28 free fermions in a floor plan of six rectangles

A B ·
C · ·
D E F

The lettered columns are 2, 1 and 2 wide, and the rows, from the top, 1, 1 and 2 high. Spinless fermions fill the lowest 28 levels λₙ of the continuum −∇² in their union, which has hard walls. Bound each level and the total energy. What would spin change?

Bounds are rounded outwards (lower ones down, upper ones up). Gaps and percentages come from the printed bounds.

With area 15, the Li–Yau bound on the sum is 2π×28²/15 ≥ 328.4. Cutting the region into rectangles, and freeing each side that isn't entirely wall, lowers every level. A rectangle's levels are π² times the sum of (half-waves/length)² along x and y:

piece | size | hard on | levels/π²
ACD | 2×4 | left, bottom, top | (1/4)² + (1/4)² = 1/8; (1/4)² + (1/2)² = 5/16; (1/4)² + (3/4)² = 5/8; (3/4)² + (1/4)² = 5/8; (3/4)² + (1/2)² = 13/16; (1/4)² + 1 = 17/16; (3/4)² + (3/4)² = 9/8; (3/4)² + 1 = 25/16; (1/4)² + (5/4)² = 13/8; (5/4)² + (1/4)² = 13/8; (5/4)² + (1/2)² = 29/16; (3/4)² + (5/4)² = 17/8; (5/4)² + (3/4)² = 17/8; (1/4)² + (3/2)² = 37/16; (5/4)² + 1 = 41/16; (3/4)² + (3/2)² = 45/16; too high: (1/4)² + (7/4)² = 25/8
B | 1×1 | right, bottom, top | (1/2)² + 1 = 5/4; too high: (3/2)² + 1 = 13/4
EF | 3×2 | right, bottom, top | (1/6)² + (1/2)² = 5/18; (1/2)² + (1/2)² = 1/2; (5/6)² + (1/2)² = 17/18; (1/6)² + 1 = 37/36; (1/2)² + 1 = 5/4; (7/6)² + (1/2)² = 29/18; (5/6)² + 1 = 61/36; (1/6)² + (3/2)² = 41/18; (7/6)² + 1 = 85/36; (1/2)² + (3/2)² = 5/2; (3/2)² + (1/2)² = 5/2; too high: (5/6)² + (3/2)² = 53/18

Hard partitions raise every level:

piece | size | levels/π²
AC | 2×2 | (1/2)² + (1/2)² = 1/2; (1/2)² + 1 = 5/4; 1 + (1/2)² = 5/4; 1 + 1 = 2; (1/2)² + (3/2)² = 5/2; (3/2)² + (1/2)² = 5/2; 1 + (3/2)² = 13/4; (3/2)² + 1 = 13/4; too high: (1/2)² + 2² = 17/4
B | 1×1 | 1 + 1 = 2; too high: 1 + 2² = 5
DEF | 5×2 | (1/5)² + (1/2)² = 29/100; (2/5)² + (1/2)² = 41/100; (3/5)² + (1/2)² = 61/100; (4/5)² + (1/2)² = 89/100; (1/5)² + 1 = 26/25; (2/5)² + 1 = 29/25; 1 + (1/2)² = 5/4; (3/5)² + 1 = 34/25; (4/5)² + 1 = 41/25; (6/5)² + (1/2)² = 169/100; 1 + 1 = 2; (7/5)² + (1/2)² = 221/100; (1/5)² + (3/2)² = 229/100; (2/5)² + (3/2)² = 241/100; (6/5)² + 1 = 61/25; (3/5)² + (3/2)² = 261/100; (8/5)² + (1/2)² = 281/100; (4/5)² + (3/2)² = 289/100; (7/5)² + 1 = 74/25; 1 + (3/2)² = 13/4; too high: (9/5)² + (1/2)² = 349/100

Crouzeix–Raviart levels μₙ on triangles of diameter at most h give 1/λₙ ≤ 1/μₙ + (0.1893h)² (Liu). This proves λ₃₅ ≥ 37.1, which lets the Lehmann–Goerisch method turn 34 piecewise polynomial Ritz functions into lower bounds. Level by level, there are four lower bounds and two upper ones:

n | ≥ cut | ≥ enclosing 5×4 box | ≥ Liu | ≥ Lehmann | ≤ Ritz | ≤ partitioned
1 | 1.23 | 1.01 | 2.35 | 2.36009 | 2.36011 | 2.87
2 | 2.74 | 2.19 | 3.33 | 3.34513 | 3.34514 | 4.05
3 | 3.08 | 2.86 | 4.28 | 4.30388 | 4.30389 | 4.94
4 | 4.93 | 4.04 | 5.74 | 5.76991 | 5.76992 | 6.03
5 | 6.16 | 4.16 | 7.46 | 7.50387 | 7.50389 | 8.79
6 | 6.16 | 5.94 | 8.40 | 8.45690 | 8.45691 | 10.27
7 | 8.01 | 6.02 | 9.82 | 9.90111 | 9.90113 | 11.45
8 | 9.32 | 6.93 | 10.58 | 10.65915 | 10.65916 | 12.34
9 | 10.14 | 7.13 | 11.59 | 11.68484 | 11.68486 | 12.34
10 | 10.48 | 8.78 | 11.69 | 11.78176 | 11.78177 | 12.34
11 | 11.10 | 9.10 | 12.68 | 12.77903 | 12.77905 | 13.43
12 | 12.33 | 10.26 | 13.73 | 13.83849 | 13.83851 | 16.19
13 | 12.33 | 10.48 | 15.37 | 15.51426 | 15.51429 | 16.68
14 | 15.42 | 11.44 | 16.21 | 16.37086 | 16.37089 | 19.74
15 | 15.90 | 11.86 | 17.00 | 17.18122 | 17.18125 | 19.74
16 | 16.03 | 12.33 | 17.86 | 18.05082 | 18.05086 | 19.74
17 | 16.03 | 13.42 | 19.54 | 19.73919 | 19.73922 | 21.82
18 | 16.72 | 14.82 | 20.96 | 21.27314 | 21.27320 | 22.61
19 | 17.88 | 15.42 | 22.07 | 22.40017 | 22.40026 | 23.79
20 | 20.97 | 15.81 | 22.58 | 22.90361 | 22.90379 | 24.09
21 | 20.97 | 16.18 | 22.80 | 23.11981 | 23.11998 | 24.68
22 | 22.48 | 16.67 | 23.47 | 23.83137 | 23.83151 | 24.68
23 | 22.82 | 17.00 | 24.40 | 24.78703 | 24.78723 | 25.76
24 | 23.30 | 18.97 | 25.53 | 25.90600 | 25.90655 | 27.74
25 | 24.67 | 19.73 | 25.83 | 26.24503 | 26.24535 | 28.53
26 | 24.67 | 19.76 | 27.36 | 27.82697 | 27.82777 | 29.22
27 | 25.29 | 19.96 | 28.60 | 29.06534 | 29.06653 | 32.08
28 | 27.75 | 21.73 | 28.80 | 29.27961 | 29.28063 | 32.08

Below, bracketing sums the cut and partitioned columns, and the finer Liu row and the last row sum theirs. The other rows are separate runs. Rows with a polynomial degree use Lehmann–Goerisch and Ritz, on meshes that are plain or graded towards the re-entrant corners. Liu's totals are compared with the last upper bound.

method | size | total ≥ | total ≤ | gap/upper | time
bracketing | 3 and 3 pieces | 408 | 509 | 20% | –
Liu, h = 0.45 | 752 edges | 390.6 | – | 16% | 90 ms
Liu, h = 0.11 | 12512 edges | 460.0 | – | 1.3% | 2.4 s
degree 2 | 225 functions | no bound, as Ritz value 34 is 38.87 | 485.4 | – | 20 ms
degree 3 | 535 functions | 462.1 | 467.1 | 1.1% | 60 ms
degree 3, graded | 757 functions | 463.8 | 466.9 | 0.66% | 90 ms
degree 5, graded | 2811 functions | 465.8785 | 465.8837 | 0.0011% | 0.3 s

With spin ½, the 28 particles can share orbitals.

up, down | lower | upper | share of the polarized energy
27, 1 | 438.95 | 438.97 | 94%
26, 2 | 413.23 | 413.25 | 89%
25, 3 | 389.71 | 389.72 | 84%
24, 4 | 369.24 | 369.25 | 79%
23, 5 | 350.83 | 350.84 | 75%
22, 6 | 334.50 | 334.51 | 72%
21, 7 | 320.57 | 320.58 | 69%
20, 8 | 308.11 | 308.12 | 66%
19, 9 | 296.89 | 296.90 | 64%
18, 10 | 286.28 | 286.29 | 61%
17, 11 | 277.78 | 277.79 | 60%
16, 12 | 271.88 | 271.89 | 58%
15, 13 | 269.34 | 269.35 | 58%
14, 14 | 268.53 | 268.54 | 58%